Is there a gap in a weighted Motzkin chain?

Each site of an infinite chain has the states |0⟩, |u⟩, |d⟩, and H = Σhᵢ, where hᵢ acts on 2 consecutive sites as P₁ + P₂ + P₃ + P₄, with orthogonal projectors on
P₁: |0u⟩ − |u0⟩
P₂: 2|d0⟩ − 3|0d⟩
P₃: |00⟩ − 2|ud⟩
P₄: |du⟩
Bound Δ, the infimum of the positive spectrum over all finite defects and domain walls between zero-energy states.

Lower bounds on the levels εₘ are rounded down.

The moves conserve the count N(u) − N(d). Up to period 3, the repeating patterns on which no term acts are u and d.

On 3 sites, h₁+h₂ splits the strings on which it acts into connected classes:
000 0ud u0d ud0: [[52,−52,0,−52], [−52,169,−65,0], [0,−65,155,−60], [−52,0,−60,144]]/130, characteristic polynomial 650x⁴ − 2600x³ + 3229x² − 1258x + 4, eigenvalues 0.00321, 0.803, 1.20, 2.00
00u 0u0 u00 uud udu: [[7,−5,0,0,−4], [−5,10,−5,0,0], [0,−5,7,−4,0], [0,0,−4,8,0], [−4,0,0,0,18]]/10, characteristic polynomial (x − 1)(100x⁴ − 400x³ + 475x² − 150x + 4), eigenvalues 0.0293, 0.445, 1, 1.55, …
00d 0d0 udd d00 dud: [[58,−30,−26,0,0], [−30,65,0,−30,0], [−26,0,52,0,0], [0,−30,0,33,−26], [0,0,0,−26,117]]/65, characteristic polynomial (x − 1)(4225x⁴ − 16900x³ + 20225x² − 6650x + 324), eigenvalues 0.0587, 0.428, 1, 1.57, …
0uu u0u uu0: [[1,−1,0], [−1,2,−1], [0,−1,1]]/2, eigenvalues 0, 1/2, 3/2
0du d0u du0: [[44,−12,0], [−12,21,−13], [0,−13,39]]/26, characteristic polynomial (x − 2)(26x² − 52x + 17), eigenvalues (26 − 3√26)/26, (26 + 3√26)/26, 2
0dd d0d dd0: [[9,−6,0], [−6,13,−6], [0,−6,4]]/13, eigenvalues 0, 7/13, 19/13
duu (and 1 more with this spectrum): 1

Lower bounds. Let εₘ be the least nonzero level of m consecutive terms with open ends. Terms more than 1 apart commute, so their products are ≥ 0, and ‖h‖ ≤ 1. Squaring the block and adding its translates, as Knabe did, then gives Δ ≥ (mεₘ − 1)/(m − 1), which no length below makes positive. A semidefinite program also looks for a γ for which H² − γH splits into positive m-term pieces and positive distant products, so Δ ≥ γ.
m | largest matrix | εₘ ≥ | in the class of | unknowns in the program | γ | seconds
2 | 5 | 0.00320 | 000 | 4 | fails (≈ −0.92) | 0.02
3 | 12 | 0.0236 | 0000 | 54 | none | 0.04
4 | 30 | 0.0280 | 00uuu | 371 | none | 0.1
5 | 76 | 0.0249 | 00uuuu | – | not run | 0.05
6 | 196 | 0.0220 | 00uuuuu | – | not run | 0.1

Upper bounds. H maps a finite defect in such patterns only to other shapes and positions of it, and any positive level among these is at least Δ (z is the Bloch phase per step, tried at ±1). A search of hundreds of defects for low levels gave these examples:
- …ddd uuu… cannot move. On it H = 1.
- …ddd 0 ddd… only hops, in steps of 1. On it 13H = 13 − 6z − 6z⁻¹. At z = 1 this is 1/13.
- …uuu 0 uuu… only hops, in steps of 1. On it 2H = 2 − z − z⁻¹. Its rank is 0 at z = 1 but 1 at z = −1. So a band rises continuously from zero, as about 0.50 times the squared change in wave number.

Hence Δ = 0, and no block of any length could give a positive bound.